Delsarte–Yudin and Cohn–Woo three-point bounds for 44 particles on the sphere S⁴ with the Coulomb repulsion 1/r

N = 44 classical particles lie on the unit sphere in ℝ⁵, and r is the chord between two. The energy E sums 1/r over all 946 pairs, and E₀ is its minimum.

Bounds are rounded outwards (lower ones down, upper ones up). The percentages that pairs and triples leave or close come from the printed bounds.

With t = x·y = 1 − r²/2, a pair has f(t) = 1/(2 − 2t)^(1/2). The zonal polynomials of S⁴ are P₁ = t, P₂ = (5t² − 1)/4, P₃ = (7t³ − 3t)/4, P₄ = (21t⁴ − 14t² + 1)/8, P₅ = (33t⁵ − 30t³ + 5t)/8, P₆ = (429t⁶ − 495t⁴ + 135t² − 5)/64, … By the addition theorem, each structure factor S_k = 1 + (1/22) Σ_pairs P_k(t) is a sum of squares. For h = Σ c_k P_k,
E = 968 c₀ − 22 h(1) + Σ_pairs (f − h) + 22 Σ_(k≥1) c_k S_k,
so E₀ ≥ 968 c₀ − 22 h(1) if h ≤ f and c₁, c₂, … ≥ 0.

Where should h touch f? The uniform moments are ⟨t^j⟩ = 0, 1/5, 0, 3/35, 0, 1/21, … If S₁ to S_m vanished, a particle's 43 partners would have Σ t^j = 44⟨t^j⟩ − 1 = −1, 39/5, −1, 97/35, −1, 23/21, … up to j = m. Rule m, the Gauss or Radau quadrature for these sums, puts w partners at each root t of a polynomial. As f's derivatives are nonnegative, its Hermite interpolant there is an h ≤ f. Each has c_k ≥ 0, and proves E₀ ≥ 22 Σ w f. The last column is the rule's own 1 + Σ w P_(m+1)(t), which no real configuration can make negative. All entries are calculated from the unrounded t and w.
m | polynomial | t (w) | f(t) | lower bound | S_(m+1)
1 | 43t + 1 | −0.023 (43) | 0.6990 | 661.2 | −9.7
2 | (t + 1)(105t − 17) | −1 (6.85), 0.162 (36.15) | 0.5000, 0.7724 | 689.6 | −10
3 | 95t² + 10t − 17 | −0.479 (20.02), 0.374 (22.98) | 0.5815, 0.8935 | 707.80 | −3.3
4 | (t + 1)(119t² − 14t − 17) | −1 (1.82), −0.324 (22.68), 0.441 (18.5) | 0.5000, 0.6146, 0.9460 | 711.68 | −2.4
5 | 84t³ + 35t² − 26t − 5 | −0.729 (6.79), −0.169 (20.73), 0.482 (15.48) | 0.5377, 0.6539, 0.9824 | 713.125 | 0.80
At m = 6 the rule needs w = −2.6 at t = −1. Rule 5 has S₇ = 3.9, S₈ = 1.1, S₉ = −1.2, S₁₀ = 1.1, S₁₁ = 1.4. Imposing S_k ≥ 0 up to k = 20 gives 713.250.

For an explicit h of degree 5, round the nodes to −0.7, −0.7, −0.2, −0.2, 0.5, 0.5 (doubled where h is tangent). Calculated unrounded and shown to 6 decimals, f's divided differences are
order 0: 0.542326, 0.542326, 0.645497, 0.645497, 1, 1
order 1: 0.159508, 0.206342, 0.268957, 0.506433, 1
order 2: 0.093669, 0.12523, 0.339251, 0.705096
order 3: 0.063122, 0.17835, 0.522637
order 4: 0.096024, 0.286905
order 5: 0.159068
h = 0.542326 + 0.159508(t + 0.7) + 0.093669(t + 0.7)² + 0.063122(t + 0.7)²(t + 0.2) + 0.096024(t + 0.7)²(t + 0.2)² + 0.159068(t + 0.7)²(t + 0.2)²(t − 0.5)
= 0.706388 + 0.346521t + 0.252723t² + 0.266187t³ + 0.302812t⁴ + 0.159068t⁵
= 0.782888 + 0.498475 P₁ + 0.363678 P₂ + 0.23474 P₃ + 0.115357 P₄ + 0.038562 P₅.
Here f − h = (t + 0.7)²(t + 0.2)²(t − 0.5)² f⁽⁶⁾(ξ)/720 ≥ 0, h(1) = 2.0337 and E₀ ≥ 713.09.

Could real particles follow rule 5? Call its shells A, B, C. The polynomials ℓ_a = Σ ℓ_ak P_k that are 1 on shell a and 0 on the others are 0.1746 − 0.461 P₁ + 1.18 P₂, 0.4153 − 0.6782 P₁ − 2.1942 P₂, 0.4101 + 1.1392 P₁ + 1.0142 P₂. Sums of their products would be uniform averages, so a pair in shell c, at t, would carry 44 Σ ℓ_ak ℓ_bk P_k(t)/n_k − ℓ_a(1)δ_bc − ℓ_b(1)δ_ac triangles with the other sides a and b, where n_k = 1, 5, 14 counts harmonics. The table uses the unrounded t and ℓ, and takes each triangle on one of its sides.
ab on c | Gram determinant | count
AA on A | −1.371 | 0.005
AB on A | −0.272 | 0.267
AC on A | 0.217 | 5.516
BB on A | 0.369 | 10.91
BC on A | 0.326 | 9.552
CC on A | −0.335 | 0.414
BB on B | 0.904 | 8.576
BC on B | 0.738 | 7.58
CC on B | 0.428 | 4.775
CC on C | 0.527 | 7.908
The count is positive, although a negative determinant forbids the triangle, for AA on A, AB on A and CC on A.

For three distinct particles x, y, z let u = x·y, v = x·z, p = y·z − uv and q = (1 − u²)(1 − v²). The zonal polynomials of the azimuths about x become Q₀ = 1, Q₁ = p, Q₂ = (4p² − q)/3, Q₃ = 2p³ − pq, Q₄ = (16p⁴ − 12p²q + q²)/5, Q₅ = (16p⁵ − 16p³q + 3pq²)/3, … Averaged over triples, M_k[i, j] = 42⟨u^i v^j Q_k⟩ + ⟨u^(i+j) (1 − u²)^k⟩ is positive semidefinite, by the same addition theorem, and the Gram determinant requires q ≥ p². A semidefinite program adds this up to total degree D, and interval arithmetic verifies its bound.
D | moments | nearest shells t (w) with w > 0.06, uncertified | lower bound | seconds
10 | 66 | −0.78 (4.7), −0.41 (7.5), −0.1 (16), 0.49 (14.9) | no gain | 0.6
12 | 101 | −0.77 (4.8), −0.39 (7.8), −0.09 (15.4), 0.13 (0.1), 0.49 (14.8) | 713.251 | 0.6
14 | 146 | …, −0.49 (1.7), −0.34 (7.4), −0.09 (14), 0.26 (0.5), 0.49 (14.5) | 713.275 | 2.1
16 | 203 | …, −0.38 (7.6), −0.16 (9.7), 0.01 (6.1), 0.31 (0.3), 0.49 (14.3) | 713.305 | 30

The best of 1000 numerical descents has, numerically, 12 kinds of site, with t from −0.863 to 0.617. Its verified energy gives 713.305 ≤ E₀ ≤ 713.621. Random positions average 756.80, so the correlation energy (the amount that the upper bound saves) is 43.18. Pairs alone leave 0.86% of the correlation energy. Triples close 0% of that at D = 10, 0.3% at D = 12, 6.7% at D = 14 and 14.8% at D = 16, leaving 0.73%.

At D = 16 the gain over pairs (uncertified) falls to 94% without q ≥ p², 94% without M₀, 20% without M₁, 26% without M₂, 20% without M₃, 74% without M₄ and 51% without M₅. These tests don't cover the other constraints. S₁ to S₉ are 0, 0, 0, 0.0035, 0, 1.2, 3.1, 0.89, 0.13 in the relaxed optimum (where 0 means under 10⁻⁴) and 7.9×10⁻⁹, 8.5×10⁻⁵, 0.0032, 0.013, 0.032, 1.5, 2.7, 0.68, 0.47 in the trial. On the trial, the certificate's slack comes from penalized triangles (24%), M₅ (20%), M₂ (17%), M₃ (14%), M₄ (11%) and smaller terms (14%). No pair's slack can exceed the gap, so interval bounds on it show that a ground state has every r ≥ 0.33.